Covering a molecule with small reduced density matrices: 10 electrons in 9 orbitals of the molecule C=[SiH]B=O

The molecule CH₃BOSi (SMILES C=[SiH]B=O). It lies in the xy plane. Bond lengths in Å: C–Si 1.76; Si–B 1.92; B–O 1.19. We keep 10 electrons in 9 atom-centred combinations of RHF/6-31G orbitals, and freeze the other 26. They are 1 = sp(O), 2 = sp(Si→B), 3 = sp(B→Si), 4 = p(B), 5 = p(O), 6 = pz(B), 7 = pz(O), 8 = pz(C), 9 = pz(Si).

H = Σ h_pq E_pq + ½ Σ (pq|rs)(E_pq E_rs − δ_qr E_ps), where E_pq = a_p†a_q + b_p†b_q, and a and b annihilate up and down electrons. Our bounds are for this finite model, defined by these rounded integrals, with h_pq = h_qp, (pq|rs) = (qp|rs) = (rs|pq) and all others zero. Repulsion integrals under 3 were replaced by their mean field. All energies are in millihartree.
h11 = −4695, h22 = −2470, h33 = −3221, h44 = −3156, h55 = −4570, h66 = −3161, h77 = −4571, h88 = −1796, h99 = −2126, h12 = 19, h13 = −7, h23 = −383, h24 = −8, h25 = 2, h34 = −6, h35 = −3, h45 = −89, h67 = −89, h68 = 14, h69 = −47, h78 = −5, h79 = −2, h89 = −79
(11|11) = 879, (11|22) = 181, (11|33) = 271, (11|44) = 319, (11|55) = 749, (11|66) = 318, (11|77) = 748, (11|88) = 114, (11|99) = 148, (22|22) = 476, (22|33) = 380, (22|44) = 295, (22|55) = 195, (22|66) = 296, (22|77) = 195, (22|88) = 242, (22|99) = 371, (33|33) = 671, (33|44) = 511, (33|55) = 295, (33|66) = 512, (33|77) = 295, (33|88) = 184, (33|99) = 275, (44|44) = 523, (44|55) = 356, (44|66) = 466, (44|77) = 347, (44|88) = 159, (44|99) = 227, (55|55) = 840, (55|66) = 347, (55|77) = 754, (55|88) = 120, (55|99) = 158, (66|66) = 522, (66|77) = 356, (66|88) = 157, (66|99) = 232, (77|77) = 839, (77|88) = 120, (77|99) = 158, (88|88) = 592, (88|99) = 255, (99|99) = 382
(14|14) = 5, (15|15) = 91, (16|16) = 5, (17|17) = 91, (23|23) = 12, (24|24) = 3, (26|26) = 4, (29|29) = 44, (34|34) = 73, (36|36) = 73, (45|45) = 6, (46|46) = 28, (57|57) = 43, (67|67) = 6, (69|69) = 3, (89|89) = 5
(11|12) = −4, (11|13) = 7, (11|45) = −26, (11|67) = −25, (11|69) = −7, (11|79) = 6, (22|13) = 7, (22|23) = 21, (22|45) = −6, (22|67) = −6, (22|69) = 5, (22|89) = −8, (33|12) = −5, (33|13) = 15, (33|23) = 17, (33|45) = −9, (33|67) = −8, (33|89) = −6, (44|12) = −6, (44|13) = 5, (44|23) = 8, (44|69) = −4, (44|89) = −4, (55|12) = −6, (55|13) = 7, (55|45) = −22, (55|67) = −18, (55|69) = −8, (55|79) = 5, (66|12) = −6, (66|13) = 5, (66|23) = 8, (66|69) = −5, (66|89) = −5, (77|12) = −6, (77|13) = 7, (77|45) = −19, (77|67) = −20, (77|69) = −8, (77|79) = 6, (88|23) = −9, (88|24) = 4, (88|34) = 9, (88|69) = −3, (88|89) = −12, (99|12) = −3, (99|13) = 4, (99|23) = 3, (99|45) = −4, (99|67) = −4, (99|79) = 3, (99|89) = −4
(14|15) = −10, (14|34) = −10, (15|24) = 3, (15|25) = −3, (15|34) = 4, (16|17) = −10, (16|36) = −10, (17|26) = 3, (17|27) = −3, (17|36) = 4, (23|69) = 4, (24|34) = 6, (26|29) = 8, (26|36) = 7, (28|29) = −4, (29|36) = 17, (29|39) = 3, (34|35) = −7, (36|37) = −7, (36|39) = 4, (45|67) = 4, (46|57) = 5

We want to raise a lower bound on the energy E of the lowest singlet by treating small clusters of orbitals exactly. Which clusters should they be, and how much does it matter that they agree where they overlap? The variational 2-RDM (two-electron reduced density matrix) lower bound, or bootstrap, is a semidefinite program. Its unknowns are the one- and two-body moments (expectation values), and it minimizes ⟨H⟩ under conditions that the true state meets. The moments that it finds, the minimizer, need not be those of any state. They can be taken real, and averaged over spin rotations and the changes of orbitals' signs that leave H unchanged. We start with the sum rules ⟨N⟩ = 10, ⟨E_pq N⟩ = 10⟨E_pq⟩ and ⟨S²⟩ = 0, and with ⟨O†O⟩ ≥ 0 for every O that removes two electrons (the P condition), adds two (Q) or moves one (G). At each step we try several further conditions, and keep the cheapest that gains at least two thirds as much as the best.

For orbital 1, say, α1 = a1†a1, β1 = b1†b1, α1′ = 1 − α1, n1 = E11, m1 = 2 − n1, q1 = n1 − 1, S1 is its spin, and s1 projects on single occupation. A configuration lists the number of electrons in each orbital. The upper bound comes from a trial state, here the lowest singlet eigenvector, at −21494.762. Its main configurations, with their weights rounded down, are 211110211 11.5%, 211021111 11.4%, 211020211 7.1%, 211111111 6.5%, 202110211 5.9%, 202021111 5.9%. Numbers are computed in floating point unless they are called proved. Proved bounds are rounded outwards. Unproved energies and gains can be off by 1 in their last digit, as we round them so that they add up. Working uses the printed numbers, an expectation value given without working uses the unrounded moments, and a 0 may be a small number rounded.

Step 1. P, Q and G give −21504.887, which leaves a gap of 10.125. We show a few of the moments, rounded, in units of 10⁻⁴. We mostly pick ones that differ a lot from the trial state's, or that a test below depends on.
moment | meaning | trial state | minimizer
S2·S3 | spin correlation of sp(Si→B) and sp(B→Si) | −4111 | −4203
S2·S9 | spin correlation of sp(Si→B) and pz(Si) | 157 | 362
S3·S4 | spin correlation of sp(B→Si) and p(B) | 116 | 250
S3·S8 | spin correlation of sp(B→Si) and pz(C) | 164 | 376
S3·S9 | spin correlation of sp(B→Si) and pz(Si) | −163 | −366
E96 | an electron from pz(B) to pz(Si) | 2019 | 2179
E43² | a pair from sp(B→Si) to p(B) | −218 | −383
Against the trial state, the minimizer changes the terms of H that move no electrons by −13.55. Among the others, it saves most on moving an electron from pz(B) to pz(Si) (−2.83), then a pair from sp(B→Si) to p(B) (−1.21), then a pair from sp(B→Si) to pz(B) (−1.12).

Erdahl's T1 condition is ⟨O†O + OO†⟩ ≥ 0 for any sum O of products of three annihilators. The three-body terms cancel. T2 is like T1, but for products of a creator followed by two annihilators. The negative eigenvalues of the whole T1 matrix, over spin orbitals, add up to −3344 in those units, with most weight on products of the orbitals 234 (4%), 389 (4%), 236 (3%) and 267 (3%). Those of T2 add up to −15858, led by 3†23 (1%), 5†23 (1%), 2†23 (1%) and 4†45 (1%).

To find the numbered tests, we scan thousands of simple inequalities at the minimizer, and pick a few that it breaks, favouring short ones with a large estimated gain.

(1) This tests the amplitude for moving an electron from p(B) to p(O) with the T1 operators u = a2a3b4, v = a2a3b5 and w = a2b3a5, writing (u,v) for ⟨u†v + vu†⟩.
(u,u) = ⟨α2α3β4 + α2′α3′β4′⟩ = ⟨1 − α2 − α3 − β4 + α2α3 + α2β4 + α3β4⟩ = 10000 − 4411 − 5600 − 2683 + 33 + 1280 + 1378 = −3, which is already impossible
(v,v) = ⟨α2α3β5 + α2′α3′β5′⟩ = ⟨1 − α2 − α3 − β5 + α2α3 + α2β5 + α3β5⟩ = 10000 − 4411 − 5600 − 7324 + 33 + 3136 + 4223 = 57
(w,w) = ⟨α2β3α5 + α2′β3′α5′⟩ = ⟨1 − α2 − β3 − α5 + α2β3 + α2α5 + β3α5⟩ = 10000 − 4411 − 5600 − 7324 + 2835 + 3287 + 4223 = 3010
(u,v) = ⟨−b5†b4 + b5†b4α2 + b5†b4α3⟩ = −4102 + 1878 + 2271 = 47
(u,w) = ⟨−a5†b3†b4a3⟩ = 80
(v,w) = ⟨−a3†b5†b3a5⟩ = −168
For O = 14u − 9v − w, (O,O) = 196(−3) + 81(57) + 3010 − 252(47) − 28(80) + 18(−168) = −10069, which is impossible. The trial state gives 5791.

We can ask that a few orbitals have a positive reduced density matrix, with only the electron numbers and spins that the other orbitals can complete. Its higher moments are new unknowns, shared with any other condition on those orbitals.
A condition's cost is its number of Lagrange multipliers: one for an equation or inequality, and r(r + 1)/2 for each spin block with r rows, which makes 10044 for P, Q and G. Its least eigenvalue is that of its matrix at the current minimizer, in the moments' units, with a row for each distinct product of operators. Its gain is the rise in the bound when we add it and solve again. A density matrix has a row for each allowed state. Higher moments are chosen to make the least eigenvalue as large as possible, even where kept conditions share them.
We rank the small sets of orbitals by an estimate of their gain, and try the leading ones and a few others. Once we have kept two sets of four orbitals, we rank only sets of three, and try a set of four only if a test points to it or it was a runner-up in the last step.
condition | cost | least eigenvalue | gain
density matrix of {2,3,4} | 105 | −2.9 | 0.720
density matrix of {2,3,8} | 105 | −3.2 | 0.586
density matrix of {2,3,9} | 105 | −3.3 | 0.662
density matrix of {2,4,5} | 105 | −2.9 | 0.434
density matrix of {2,3,4,5} | 945 | −1.5 | 1.584
density matrix of {2,3,4,8} | 945 | −1.1 | 1.586
density matrix of {2,3,4,9} | 945 | −1.0 | 1.624
We keep the density matrix of {2,3,4,9}, and the gap falls to 8.501.

T2′ extends T2 by letting each of its two squares add its own single annihilators, on any of the same orbitals, to O. Braces limit O to some orbitals. Doublet or quartet limits O to that spin. An independent density matrix keeps its higher moments to itself, which matters only if it has two or more orbitals in common with another. Occupation probabilities are only the diagonal of a density matrix: each pattern of up and down electrons on the orbitals gets a nonnegative probability. Three-positivity is ⟨O†O⟩ ≥ 0 for every O with terms of degree one and three, with the three-body moments as new unknowns.
How much of that density matrix was needed? Each of these follows from it, and is tried in its place.
condition | cost | least eigenvalue | gain | part of its gain
occupation probabilities of {2,3,4,9} | 136 | −0.06 | 0.007 | under 1%
T1 on {2,3,4,9} | 220 | −28 | 0.178 | 11%
quartet T2 on {2,3,4,9} | 300 | −28 | 0.671 | 41%
density matrices of {2,3,4}, {2,3,9}, {2,4,9} and {3,4,9} | 420 | −3.3 | 1.051 | 65%
independent density matrices of {2,3,4}, {2,3,9}, {2,4,9} and {3,4,9} | 420 | – | 1.045 | 64%
T2′ on {2,3,4,9} | 2928 | −50 | 0.844 | 52%
T1 on {2,3,4,9} plus T2′ on {2,3,4,9} | 3148 | – | 0.916 | 56%
three-positivity on {2,3,4,9} | 5732 | −50 | 1.339 | 82%

Step 2.
moment | meaning | trial state | minimizer
s4 | p(B) singly occupied | 4620 | 4681
S3·S6 | spin correlation of sp(B→Si) and pz(B) | 105 | 237
S3·S7 | spin correlation of sp(B→Si) and pz(O) | −122 | −283
E96 | an electron from pz(B) to pz(Si) | 2019 | 2158
E54m4 | an electron from p(B) to p(O), times holes in p(B) | 6528 | 6561

(2) This tests the amplitude for moving an electron from p(B) to p(O) with the T1 operators u = a4b4a5, v = a4a5b5 and w = a3b3a4.
(u,u) = ⟨α4β4α5 + α4′β4′α5′⟩ = ⟨1 − α4 − β4 − α5 + α4β4 + α4α5 + β4α5⟩ = 6
(v,v) = ⟨α4α5β5 + α4′α5′β5′⟩ = ⟨1 − α4 − α5 − β5 + α4α5 + α4β5 + α5β5⟩ = 7
(w,w) = ⟨α3β3α4 + α3′β3′α4′⟩ = ⟨1 − α3 − β3 − α4 + α3β3 + α3α4 + β3α4⟩ = 1850
(u,v) = ⟨b5†b4 − b5†b4α4 − b5†b4α5⟩ = 16
(u,w) = ⟨−a5†b4†b3a3⟩ = −122
(v,w) = ⟨a5†b5†b3a3⟩ = −24
For O = 18u − 13v + w, (O,O) = 324(6) + 169(7) + 1850 − 468(16) + 36(−122) − 26(−24) = −6279, which is impossible. The trial state gives 7146.

condition | cost | least eigenvalue | gain if independent | gain
density matrix of {1,6,9} | 105 | 0.49 | – | 0.000
density matrix of {2,4,5} | 105 | −1.8 | 0.275 | 0.277
density matrix of {3,4,5} | 105 | −1.9 | 0.290 | 0.311
density matrix of {4,5,7} | 105 | −1.7 | – | 0.295
density matrix of {1,2,4,5} | 945 | −0.62 | 0.599 | 0.600
density matrix of {1,3,4,5} | 945 | −0.60 | 0.610 | 0.651
density matrix of {2,3,4,8} | 945 | −0.17 | 0.088 | 0.110
We keep the density matrix of {1,3,4,5}, and the gap falls to 7.850.

Step 3.
moment | meaning | trial state | minimizer
S3·S6 | spin correlation of sp(B→Si) and pz(B) | 105 | 228
S3·S7 | spin correlation of sp(B→Si) and pz(O) | −122 | −263
E96 | an electron from pz(B) to pz(Si) | 2019 | 2137
E63² | a pair from sp(B→Si) to pz(B) | −209 | −336
E26E72 | electrons from pz(B) to sp(Si→B) and from sp(Si→B) to pz(O) | −3441 | −3291

The negative eigenvalues of T1 add up to −2395, led by 236 (4%), 389 (4%), 289 (3%) and 679 (3%). Those of T2 add up to −11826, led by 7†23 (1%), 3†67 (1%), 9†89 (1%) and 3†23 (1%).

(3) This tests the amplitude for moving an electron from pz(B) to pz(O) with the T1 operators u = a2a3b6, v = a2a3b7 and w = b2a3a7.
(u,u) = ⟨α2α3β6 + α2′α3′β6′⟩ = ⟨1 − α2 − α3 − β6 + α2α3 + α2β6 + α3β6⟩ = 10
(v,v) = ⟨α2α3β7 + α2′α3′β7′⟩ = ⟨1 − α2 − α3 − β7 + α2α3 + α2β7 + α3β7⟩ = 64
(w,w) = ⟨β2α3α7 + β2′α3′α7′⟩ = ⟨1 − β2 − α3 − α7 + β2α3 + β2α7 + α3α7⟩ = 2662
(u,v) = ⟨−b7†b6 + b7†b6α2 + b7†b6α3⟩ = 40
(u,w) = ⟨−a7†b2†b6a2⟩ = −85
(v,w) = ⟨−a2†b7†b2a7⟩ = 148
For O = 16u − 9v + w, (O,O) = 256(10) + 81(64) + 2662 − 288(40) + 32(−85) − 18(148) = −6498, which is impossible. The trial state gives 6855.

condition | cost | least eigenvalue | gain if independent | gain
density matrix of {1,2,3} | 105 | −0.67 | 0.164 | 0.518
density matrix of {2,3,7} | 105 | −0.97 | 0.073 | 0.084
density matrix of {2,4,5} | 105 | −0.52 | 0.007 | 0.009
density matrix of {2,4,6} | 105 | 20 | 0.000 | 0.000
density matrix of {4,5,7} | 105 | −0.86 | 0.051 | 0.055
density matrix of {6,8,9} | 105 | −1.1 | – | 0.075
density matrix of {2,3,6,7} | 945 | −1.3 | 0.806 | 0.811
The last addition has cut the gain of the density matrix of {2,4,5} from 0.277 to 0.009. We keep the density matrix of {2,3,6,7}, and the gap falls to 7.039.

Step 4.
moment | meaning | trial state | minimizer
S2·S8 | spin correlation of sp(Si→B) and pz(C) | −176 | −295
S3·S8 | spin correlation of sp(B→Si) and pz(C) | 164 | 288
S6·S9 | spin correlation of pz(B) and pz(Si) | −173 | −288
E31 | an electron from sp(O) to sp(B→Si) | −673 | −737
E96 | an electron from pz(B) to pz(Si) | 2019 | 2143
Against the trial state, the minimizer changes the terms of H that move no electrons by −8.72. Among the others, it saves most on moving an electron from pz(B) to pz(Si) (−2.21), then an electron from sp(O) to sp(B→Si) (−0.86).

condition | cost | least eigenvalue | gain if independent | gain
density matrix of {1,2,3} | 105 | −0.66 | 0.165 | 0.700
density matrix of {4,6,8} | 105 | 19 | – | 0.000
density matrix of {6,7,9} | 105 | −1.3 | 0.026 | 0.078
density matrix of {6,8,9} | 105 | −1.2 | – | 0.130
The last addition has raised the gain of the density matrix of {1,2,3} from 0.518 to 0.700. We keep the density matrix of {1,2,3}, and the gap falls to 6.339.

Step 5.
moment | meaning | trial state | minimizer
q3q4 | excess electrons in sp(B→Si) times excess electrons in p(B) | −694 | −739
S6·S8 | spin correlation of pz(B) and pz(C) | −52 | 37
S6·S9 | spin correlation of pz(B) and pz(Si) | −173 | −296
E96 | an electron from pz(B) to pz(Si) | 2019 | 2143
E54q3 | an electron from p(B) to p(O), times excess electrons in sp(B→Si) | 949 | 1019

The negative eigenvalues of T1 add up to −2166, led by 289 (4%), 389 (4%), 234 (4%) and 458 (3%). Those of T2 add up to −10286, led by 9†89 (2%), 8†89 (1%), 8†39 (1%) and 4†45 (1%).

(4) This tests the amplitude for moving an electron from p(B) to p(O) with the T1 operators u = a2a3a4 and v = a2a3a5.
(u,u) = ⟨α2α3α4 + α2′α3′α4′⟩ = ⟨1 − α2 − α3 − α4 + α2α3 + α2α4 + α3α4⟩ = 7
(v,v) = ⟨α2α3α5 + α2′α3′α5′⟩ = ⟨1 − α2 − α3 − α5 + α2α3 + α2α5 + α3α5⟩ = 56
(u,v) = ⟨−a5†a4 + a5†a4α2 + a5†a4α3⟩ = 41
For O = 2u − v, (O,O) = 4(7) + 56 − 4(41) = −80, which is impossible. The trial state gives 71.

condition | cost | least eigenvalue | gain if independent | gain
density matrix of {2,4,7} | 105 | 19 | 0.000 | 0.000
density matrix of {4,5,6} | 105 | −1.0 | 0.033 | 0.039
density matrix of {6,7,9} | 105 | −1.4 | 0.030 | 0.070
density matrix of {6,8,9} | 105 | −1.4 | – | 0.124
density matrix of {2,3,4,5} | 945 | −1.1 | 0.368 | 0.437
We keep the density matrix of {2,3,4,5}, and the gap falls to 5.902.

These five additions cost 3885. Leaving out each addition in turn would lose 0.644, 0.197, 1.104, 0.631 and 0.437. For comparison, P, Q and G would leave 4.221 with all of T1 at a cost of 32490, or 0.475 with all of T2′ at a cost of 332028.

For the conditions that we kept, the Lagrange multipliers write H as a constant plus terms with nonnegative expectation values (a sum-of-squares certificate, too long to print). Rounding them and the trial state, checking in exact arithmetic and rounding the result outwards proves −21500.665 ≤ E ≤ −21494.762.
Evaluating the certificate in the trial state shows where the remaining gap is, rounded so as to add up: 0.264 in P, 0.588 in Q, 3.803 in G, 0.379 in the density matrix of {2,3,4,9}, 0.098 in the density matrix of {1,3,4,5}, 0.444 in the density matrix of {2,3,6,7}, 0.191 in the density matrix of {1,2,3} and 0.135 in the density matrix of {2,3,4,5}.